TM gap above band 4 of a hexagonal photonic crystal of round rods, with plane group p3

Light in the plane of an infinite crystal obeys −∇²E = (2πν)² εE, for the field perpendicular to the plane, where ν is 1 over the vacuum wavelength. The cell is spanned by two unit vectors 120° apart. With centres in fractional coordinates, ε = 12 in discs of radius 0.08 centred at (0, 0.3), (0.3, 0) and (0.7, 0.7); ε = 12 in a disc of radius 0.06 centred at (1/3, 2/3); and ε = 2 elsewhere. Bound max ν₄(k) and min ν₅(k) over the Brillouin zone.

Bounds, including that on |k|, are rounded outwards (lower ones down, upper ones up). So are the percentages that bound gap/midgap, which come from the printed bounds on ν.

Wave vectors are listed in the reciprocal basis, so exp(2πi G·r) is periodic for integers G = (h, j), and |G|² = (4/3)[h² + hj + j²]. The discs fill f = 3×π×0.08²/(√3/2) ≈ 0.06965 and π×0.06²/(√3/2) ≈ 0.01306 of the cell. So ε has mean 2.827 and Fourier coefficients 10 × Σ f F S, where F = 2J₁(x)/x at x = 2π|G| × radius, and S is the mean of exp(−2πi G·r) over the centres. These are the first few, with each entry calculated from unrounded values:

G | G² | x | F | S | coefficient
(1, 0) | 4/3 | 0.58, 0.44 | 0.958, 0.976 | 0.127, −0.5 − 0.866i | 0.021 − 0.110i
(1, 1) | 4 | 1.01, 0.75 | 0.879, 0.931 | −0.476 − 0.830i, 1 | −0.170 − 0.508i
(2, 0) | 16/3 | 1.16, 0.87 | 0.841, 0.908 | −0.206, −0.5 + 0.866i | −0.180 + 0.103i
(1, 2) | 28/3 | 1.54, 1.15 | 0.733, 0.843 | −0.103 − 0.317i, −0.5 + 0.866i | −0.108 − 0.066i
(2, 1) | 28/3 | 1.54, 1.15 | 0.733, 0.843 | −0.103 − 0.317i, −0.5 − 0.866i | −0.108 − 0.257i
(3, 0) | 12 | 1.74, 1.31 | 0.666, 0.801 | 0.873, 1 | 0.509
(2, 2) | 16 | 2.01, 1.51 | 0.573, 0.741 | −0.436 + 0.709i, 1 | −0.077 + 0.283i

Write [g] for a function's matrix in the kept plane waves. Ritz's method, with [ε], gives upper bounds. By Cauchy–Schwarz, multiplication by a positive g is at least the operator that is [1/g]⁻¹ on those waves and 0 on the rest. Apply that to g = c − ε, with a constant c > 12. The omitted waves then decouple and see ε = c. So replacing [ε] by c − [1/g]⁻¹ gives lower bounds, so long as each omitted wave has |k + G|² ≥ cν².

Symmetry and time reversal leave 1/6 of the zone, a triangle with corners Γ = (0, 0), K′ = (2/3, −1/3) and K = (1/3, 1/3). There |k| ≤ 0.667, so c = (least omitted |G| − 0.667)²/0.83², rounded down, serves up to ν = 0.83. Where a coarse search puts the edges:

waves | next G² | c | ν₄ at K′ | ν₅ at (1/3, −1/6) | time
13 | 16/3 | 3.91 | ≤ 0.727, no lower bound | ≤ 0.758, no lower bound | 5 ms
43 | 52/3 | 17.7 | [0.612, 0.688] | [0.708, 0.743] | 15 ms
121 | 48 | 56.9 | [0.6682, 0.6750] | [0.7342, 0.7370] | 73 ms
349 | 388/3 | 166 | [0.6725, 0.6738] | [0.73598, 0.73648] | 0.99 s

With 349 waves, the symmetry points and corners have:

k | vacuum ν² | ν₄ | ν₅
Γ | 0, 4/3 (×6) | [0.642, 0.644] | [0.780, 0.781]
M = (1/2, 0) | 1/3 (×2), 1 (×2), 7/3 (×4) | [0.629, 0.631] | [0.753, 0.755]
K′ | 4/9 (×3), 16/9 (×3) | [0.672, 0.674] | [0.754, 0.756]

The quadratic form is convex in k. So on a triangle, the top Ritz value in the centre's four lowest states is greatest at a corner, and bounds ν₄ from above. Five triangles give ν₄ ≤ 0.7070:

corners | its ν there
Γ, (1/3, −1/6), (1/6, 1/6) | 0.6626, 0.6637, 0.6644
(1/6, 1/6), (1/3, −1/6), K | 0.6593, 0.6911, 0.7070
(1/3, −1/6), (1/2, 0), (1/3, 1/12) | 0.6757, 0.6336, 0.6459
(1/3, −1/6), K′, (1/2, 0) | 0.6623, 0.6966, 0.6460
(1/3, 1/12), (1/2, 0), K | 0.6437, 0.6385, 0.7047

For ν₅, take the lower-bound form, replace it by its tangent in k at the centre, and add a large penalty, of rank four, on its own four lowest states there. The least eigenvalue is then at most ν₅², and concave in k, so it's least at a corner. Five triangles give ν₅ ≥ 0.6903, as the worst cell keeps the better bound that the same test gave on a larger cell, from which it was cut:

corners | its ν there | bound kept from a larger cell
Γ, (1/3, −1/6), (1/6, 1/6) | 0.7554, 0.7099, 0.7125 | –
(1/6, 1/6), (1/3, −1/6), K | 0.7251, 0.6831, 0.7197 | 0.6903 on Γ, (1/3, −1/6), K
(1/3, −1/6), (1/2, 0), (1/3, 1/12) | 0.7076, 0.7479, 0.7399 | –
(1/3, −1/6), K′, (1/2, 0) | 0.7165, 0.7370, 0.7348 | –
(1/3, 1/12), (1/2, 0), K | 0.7419, 0.7434, 0.7332 | –

Now bisect the worst cell repeatedly, each half keeping its parent's bound if that is better.

triangles | max ν₄ ≤ | min ν₅ ≥ | gap/midgap ≥ | time
1 + 1 | 0.7327 | 0.6815 | not proved | 0.4 s
5 + 5 | 0.7070 | 0.6903 | not proved | 2.7 s
20 + 20 | 0.6758 | 0.7269 | 7.2% | 10 s
80 + 80 | 0.6738 | 0.7354 | 8.7% | 40 s
80 + 240 | 0.6738 | 0.7358 | 8.7% | 100 s

So 0.6738 < ν < 0.7358 has no TM mode. Conversely ν₄ ≥ 0.6725 at K and ν₅ ≤ 0.7363 at (5/16, −5/32), which encloses both edges and limits the ratio to 9.1%. Before rounding, the cutoff's uncertainty in those two levels makes up nearly all of the enclosures' combined width. Those two Ritz states hold 69% and 22% of their electric energy where ε = 12.

TE modes fill this gap: band 2 runs from below 0.388 at M = (1/2, 0) to above 0.731 at Γ and band 4 runs from below 0.689 at M = (1/2, 0) to above 0.829 at K′.

With 151 waves and other sizes:

radius | max ν₄ | min ν₅
0.065, 0.045 | [0.733, 0.744] | [0.756, 0.760]
0.075, 0.055 | [0.688, 0.697] | [0.740, 0.746]
0.085, 0.065 | [0.647, 0.654] | [0.723, 0.729]
0.095, 0.075 | [0.611, 0.618] | [0.706, 0.711]

Raising ε anywhere lowers every frequency, so 0.697 < ν < 0.723 stays free of TM modes even if each radius errs independently by up to 0.005.